A moment hierarchy for spins 3/2 on a tube of 7 stacked triangles

All 21 sites have spin s = 3/2. H = Σ J Sᵢ·Sⱼ over 39 bonds:
J = 1 on 1–2, 1–3, 1–4, 2–3, 2–5, 3–6, 4–5, 4–6, 4–7, 5–6, 5–8, 6–9, 7–8, 7–9, 7–10, 8–9, 8–11, 9–12, 10–11, 10–12, 10–13, 11–12, 11–14, 12–15, 13–14, 13–15, 13–16, 14–15, 14–17, 15–18, 16–17, 16–18, 16–19, 17–18, 17–20, 18–21, 19–20, 19–21, 20–21
It has 4.4×10¹² states and 12 site symmetries. Enclose its ground-state energy E₀.

Bounds are rounded outwards (lower ones down, upper ones up). Gaps and percentages come from the printed bounds.

Luttinger–Tisza. As a matrix, J + diag(μ) ⪰ 0 for μ = 2 on {1,2,3,19,20,21} and 3 on {4…18}. Then H + ½Σ μSᵢ² is a sum of squares, and E₀ ≥ −½Σ μ s(s+1) = −½(6×2×3.75 + 15×3×3.75) ≥ −106.875. With s² instead, unentangled states have ⟨H⟩ ≥ −64.125.

Or split H into solvable pieces and their symmetry images, and add up the minima. S(A) sums the spins on the sites A:
  0.5 S(1,2,3)² ≥ 0.5×(1/2)×(3/2) = 0.375; likewise S(19,20,21)²
  S₄·S(1,7) ≥ −(3/2)×(3 + 1) = −6; likewise S₅·S(2,8), S₆·S(3,9), S₁₆·S(13,19), S₁₇·S(14,20) and S₁₈·S(15,21)
  0.5 S(4,5,6)² ≥ 0.5×(1/2)×(3/2) = 0.375; likewise S(16,17,18)²
  0.5 S(7,8,9)² ≥ 0.5×(1/2)×(3/2) = 0.375; likewise S(13,14,15)²
  S₁₀·S(7,13) ≥ −(3/2)×(3 + 1) = −6; likewise S₁₁·S(8,14) and S₁₂·S(9,15)
  0.5 S(10,11,12)² ≥ 0.5×(1/2)×(3/2) = 0.375
Subtract the squares' s(s+1) terms, 10.5×3.75 = 39.375. So E₀ ≥ 2×0.375 − 6×6 + 2×0.375 + 2×0.375 − 3×6 + 0.375 − 39.375 = −90.75. Luttinger–Tisza's optimum would make S₄·S(1,7) ≈ −7.5, below its minimum.

Matrix-product states of spin 1/2 keeping 10, 30, 100 and 300 multiplets (25 s) certify E₀ ≤ −75.579, −76.495, −76.632 and −76.636. From below, minimize ⟨H⟩ over moments that obey ⟨O†O⟩ ≥ 0 for O in a growing span of operators, and two commutator conditions that any ground state meets. Quadratics are Sᵢ·Sⱼ, Sᵢ×Sⱼ and the symmetric traceless tensors SᵢᵃSⱼᵇ (also with i = j). Gaps are relative to the best trial energy, −76.636:
  the identity and the 21 spins, which is Luttinger–Tisza with the best μ (28 moments, <0.1 s): E₀ ≥ −106.875, gap 39%
  + quadratics on the 39 bonds (351 moments, 0.2 s): E₀ ≥ −79.731, gap 4.0%
  + quadratics on 90 pairs within distance 2 (1013 moments, 2 s): E₀ ≥ −79.218, gap 3.4%
  + quadratics on all 210 pairs (2052 moments, 14 s): E₀ ≥ −78.981, gap 3.1%
  + ⟨[H, Sᵢ·Sⱼ×Sₖ]⟩ = 0 (2052 moments, 16 s): E₀ ≥ −78.942, gap 3.0%
  + ⟨[O†, [H, O]]⟩ ≥ 0 (2052 moments, 38 s): E₀ ≥ −78.626, gap 2.6%
So −3.7441 ≤ E₀/21 ≤ −3.6493. Entanglement gains at least −64.125 + 76.636 = 12.511, and the enclosure's width, 1.99, is 16% of that.

The quadratics gain 27.894 in reaching −78.981. That bound falls to −81.289 (8% of the gain lost) without Sᵢ·Sⱼ, falls to −95.003 (57% of the gain lost) without Sᵢ×Sⱼ and falls to −78.987 (under 1% of the gain lost) without the tensors.

Uncertified mean ⟨Sᵢ·Sⱼ⟩ in the last relaxation (trial state in brackets), for 75 of the 210 pairs:
  distance 1: −1.55 (−1.48) on 6 pairs like 1–2, −2.83 (−2.79) on 6 pairs like 1–4, −1.38 (−1.31) on 6 pairs like 4–5, −2.59 (−2.58) on 6 pairs like 4–7, −1.41 (−1.33) on 6 pairs like 7–8, −2.64 (−2.61) on 6 pairs like 7–10, −1.40 (−1.33) on 3 pairs like 10–11
  distance 2: 1.15 (1.10) on 12 pairs like 1–5
  distance 3: −0.99 (−1.00) on 12 pairs like 1–8
  distance 4: 0.84 (0.85) on 12 pairs like 1–11
The pieces' gap of 18% arises as the trial state's unrounded correlations give 0.5 S(1,2,3)² ≈ 1.17 against 0.375, S₄·S(1,7) ≈ −5.37 against −6, 0.5 S(4,5,6)² ≈ 1.7 against 0.375, 0.5 S(7,8,9)² ≈ 1.6 against 0.375, S₁₀·S(7,13) ≈ −5.22 against −6 and 0.5 S(10,11,12)² ≈ 1.6 against 0.375.

With ⟨H⟩ at most the trial energy, quadratics and commutators certify that in any ground state ⟨Sᵢ·Sⱼ⟩, averaged over the 6 pairs like 4–5, is in [−1.51, −1.04], out of [−3.75, 2.25]. Likewise S(S+1) ≤ 13.2, so the total spin is at most 5/2.